Casimir bounds for Fe₄ as a sulfide-bridged chain

All 4 sites are Fe³⁺ (s = 5/2). H = Σ J Sᵢ·Sⱼ over 3 bonds (model values, cm⁻¹):
J = 300 on 1–2, 3–4
J = 250 on 2–3
Bound E₀, the lowest of its 1296 energies, by splitting H into solvable pieces.

Bounds are rounded outwards (lower ones down, upper ones up). Gaps, the slack and its shares come from the printed numbers.

If H is a sum of pieces, E₀ is at least the sum of their lowest eigenvalues. S(A) sums the spins on the sites A, so S(A)² = Σ s(s+1) + 2Σ Sᵢ·Sⱼ. Two such spins of sizes a and b, coupled to c (written a ⊗ b → c), have S(A)·S(B) = [c(c+1) − a(a+1) − b(b+1)]/2. Images are under (1 4)(2 3).

Minimizing each bond, E₀ ≥ −2×300×(5/2)×(5/2 + 1) − 250×(5/2)×(5/2 + 1) = −7437.5. That would need S₂·S(1,3) = −2×8.75 = −17.5, below its minimum −15.

A star is a site with some of its neighbours. A linear program shares the couplings among stars:
  125 S₂·S(1,3) ≥ −125×(5/2)×(5 + 1) = −1875; likewise S₃·S(2,4)
  175 S₁·S₂ ≥ −175×(5/2)×(5/2 + 1) = −1531.25; likewise S₃·S₄
Pairs in several pieces get their full J: 175 + 125 = 300 on 1–2; 2×125 = 250 on 2–3 (and pairs equivalent by symmetry). So E₀ ≥ −2×1875 − 2×1531.25 = −6812.5.

Any state's mean energy bounds E₀ from above. A collinear state with 2, 4 down satisfies every bond and gives −2×1875 − 1562.5 = −5312.5. In a coupled state Sᵢ acts as gᵢS(A) (projection theorem), with g = 1 at first. Joining A to B adds the energy K times the product S(A)·S(B), where K = Σ J gᵢgⱼ over the bonds between them:
  Align S(1,3) to 5: g = 1/2.
  Align S(2,4) to 5: g = 1/2.
  S(1,3) with S(2,4), 5 ⊗ 5 → 0: product (0 − 30 − 30)/2 = −30, K = 2×300×(1/2)×(1/2) + 250×(1/2)×(1/2) = 212.5, energy −6375.
So E₀ ≤ −6375, with S = 0.

method | certified E₀ | relative gap to −6490.4
3 bonds | ≥ −7437.5 | 15%
+ 2 stars | ≥ −6812.5 | 5.0%
+ mixtures of S(A)², S(B)², S(A)·S(B) (<0.1 s) | ≥ −6812.5 | 5.0%
SDP, ⟨O†O⟩ ≥ 0 for O linear in the spins (4 moments, <0.1 s) | ≥ −7437.6 | 15%
SDP, O quadratic (17 moments, <0.1 s) | ≥ −6499.1 | 0.13%
collinear | ≤ −5312.5 | 18%
coupled | ≤ −6375.0 | 1.8%
diagonalization (blocks ≤ 24, <0.1 s) | −6490.5 to −6490.4 | 0

Uncertified ⟨Sᵢ·Sⱼ⟩, averaged over images, in the ground state (coupled state in brackets): −8.04 (−7.50) on 1–2, −6.66 (−7.50) on 2–3. The last split's slack, −6490.4 + 6812.5 = 322.1, divides among its pieces by how far their means in that state (from unrounded correlations) exceed their minima:
piece | mean | minimum | share with images
175 S₁·S₂ | −1407.6 | −1531.25 | 77%
125 S₂·S(1,3) | −1837.6 | −1875 | 23%

Diagonalization finds S = 0 for the ground state. It puts other total spins, led by 1, above −6344.8, so at least 145.6 cm⁻¹ higher.